Order of two Bloch levels at Γ in an oblique lattice with plane group p2

A particle in the infinite continuum has H = −∇² + V, with

V = −0.3 C₁ − 0.3 C₂
C₁ = cos y
C₂ = cos(x − y)

The coordinates are the phases bᵢ·r of the cell's reciprocal basis, so ∇² = ∂x² + 0.5∂x∂y + 1.25∂y², with energies in units of ħ²b₁²/2m. Reciprocal vectors G = (h, j) have integer entries, and |G|² = h² + 0.5hj + 1.25j².

At Bloch vector k = (0, 0), sector A is even under (x, y) → (−x, −y). Sector B is odd under (−x, −y). Bound their lowest levels, E_A and E_B, and Δ = E_B − E_A.

Bounds are rounded outwards (lower ones down, upper ones up). Percentages, and bounds on Δ for this V, come from the printed numbers.

Term by term, V ≥ v = −(0.3×1 + 0.3×1) = −0.6.

Sector A has symmetrized waves of kinetic energy 0, 1, 1.25, …, of which six are needed.

function | kinetic energy t | mean square
f₁ = 1 | 0 | 1
f₂ = cos x | 1 | 1/2
f₃ = cos y | 1.25 | 1/2
f₄ = cos(x − y) | 1.75 | 1/2
f₅ = cos(x − 2y) | 5 | 1/2
f₆ = cos 2y | 5 | 1/2

C₁f₁ = f₃
C₂f₁ = f₄
Vf₁ = −0.3 f₃ − 0.3 f₄
C₁f₃ = (1/2) f₁ + (1/2) f₆
C₂f₃ = (1/2) f₂ + (1/2) f₅
Vf₃ = −0.15 f₁ − 0.15 f₂ − 0.15 f₅ − 0.15 f₆

So f₁ has energy θ = 0, and squared couplings (after normalization) w₃ = 0.3²/2 = 0.045 and w₄ = 0.3²/2 = 0.045. Orthogonal to f₁ and f₃, H ≥ t + v ≥ 1 − 0.6 = 0.4. So E = −0.0725 is a lower bound if the Schur complement of H − E on f₁ and f₃ is nonnegative. Each other function lowers that by at most the product of its couplings over t + v − E, which leaves [[a, b], [b, c]], with
a = 0.0725 − 0.045/1.2225 ≥ 0.03569
c = 0.66125 − 0.01125/0.4725 − 0.0225/4.4725 ≥ 0.6324
b = −0.15
As a > 0 and ac ≥ b², E_A ≥ −0.0725. From above, f₁ + u f₃ has energy (−0.3 u + 0.625 u²)/(1 + 0.5 u²), and u = 0.23 gives E_A ≤ −0.0350.

Sector B starts at t = 1, 1.25, 1.75, …, of which seven are needed.

function | t | mean square
g₁ = sin x | 1 | 1/2
g₂ = sin y | 1.25 | 1/2
g₃ = sin(x − y) | 1.75 | 1/2
g₄ = sin(x + y) | 2.75 | 1/2
g₅ = sin(2x − y) | 4.25 | 1/2
g₆ = sin(x − 2y) | 5 | 1/2
g₇ = sin 2y | 5 | 1/2

C₁g₁ = (1/2) g₃ + (1/2) g₄
C₂g₁ = (1/2) g₂ + (1/2) g₅
Vg₁ = −0.15 g₂ − 0.15 g₃ − 0.15 g₄ − 0.15 g₅
C₁g₂ = (1/2) g₇
C₂g₂ = (1/2) g₁ − (1/2) g₆
Vg₂ = −0.15 g₁ + 0.15 g₆ − 0.15 g₇

Here θ = 1, and w₂ = 0.15² = 0.0225, w₃ = 0.15² = 0.0225, w₄ = 0.15² = 0.0225 and w₅ = 0.15² = 0.0225. Keeping g₁ and g₂, with E = 0.843 below 1.75 − 0.6:
a = 0.157 − 0.0225/0.307 − 0.0225/1.307 − 0.0225/2.807 ≥ 0.0584
c = 0.407 − 0.045/3.557 ≥ 0.3943
b = −0.15
As a > 0 and ac ≥ b², E_B ≥ 0.843. From above, g₁ + u g₂ has energy (1 − 0.3 u + 1.25 u²)/(1 + u²), and u = 0.47 gives E_B ≤ 0.930.

So far 0.878 ≤ Δ ≤ 1.0025, which already puts A lower. Now let P project on a sector's n functions of least kinetic energy, listed above or not. Ritz's upper bound ignores the rest. Schur's lower bound keeps the couplings to them, but lowers V to −0.6 among them. Aronszajn's lowers W = V + 0.6 ≥ 0 to WP(PWP)⁻¹PW, and also bounds the second level, which Temple's inequality needs.

sector | n | Ritz (upper) | Schur | Aronszajn | Temple | (upper − best lower)/splitting | time
A | 1 | 0.000 | −0.097 | −0.085 | −0.226 | 8.9% | 3 ms
A | 3 | −0.035 | −0.074 | −0.070 | −0.087 | 3.7% | 3 ms
A | 7 | −0.06089 | −0.06149 | −0.06147 | −0.06372 | 0.061% | 3 ms
A | 17 | −0.06141960 | −0.06141990 | −0.06141990 | −0.06142315 | 3.2×10⁻⁵% | 3 ms
B | 1 | 1.00 | 0.58 | 0.62 | no bound | 40% | 3 ms
B | 3 | 0.908 | 0.884 | 0.885 | 0.798 | 2.4% | 3 ms
B | 8 | 0.89058 | 0.89038 | 0.89038 | 0.88796 | 0.021% | 3 ms
B | 18 | 0.89040058 | 0.89040049 | 0.89040049 | 0.89039796 | 9.5×10⁻⁶% | 3 ms

Hence 0.95182009 ≤ Δ ≤ 0.95182048, and A is lower. Among all the levels at this k (uncertified), E_A is band 1 and E_B is band 2.

First-order perturbation theory gives Δ = 1. Second order gives 0 − 0.045/1.25 − 0.045/1.75 ≈ −0.061714 for A, which is provably too low, by about 0.031% of |Δ|. For B it gives 1 − 0.0225/0.25 − 0.0225/0.75 − 0.0225/1.75 − 0.0225/3.25 ≈ 0.860220, which is provably too low, by about 3.2% of |Δ|.

With λV in place of V, the two unrounded second-order sums predict Δ ≈ 1 − 0.07807 λ².

λ | predicted | certified Δ
−1 | 0.922 | [0.951, 0.952]
0.25 | 0.995 | [0.995, 0.996]
0.5 | 0.980 | [0.983, 0.984]
1 | 0.922 | [0.951, 0.952]
2 | 0.688 | [0.915, 0.916]
4 | −0.249 | [0.987, 0.988]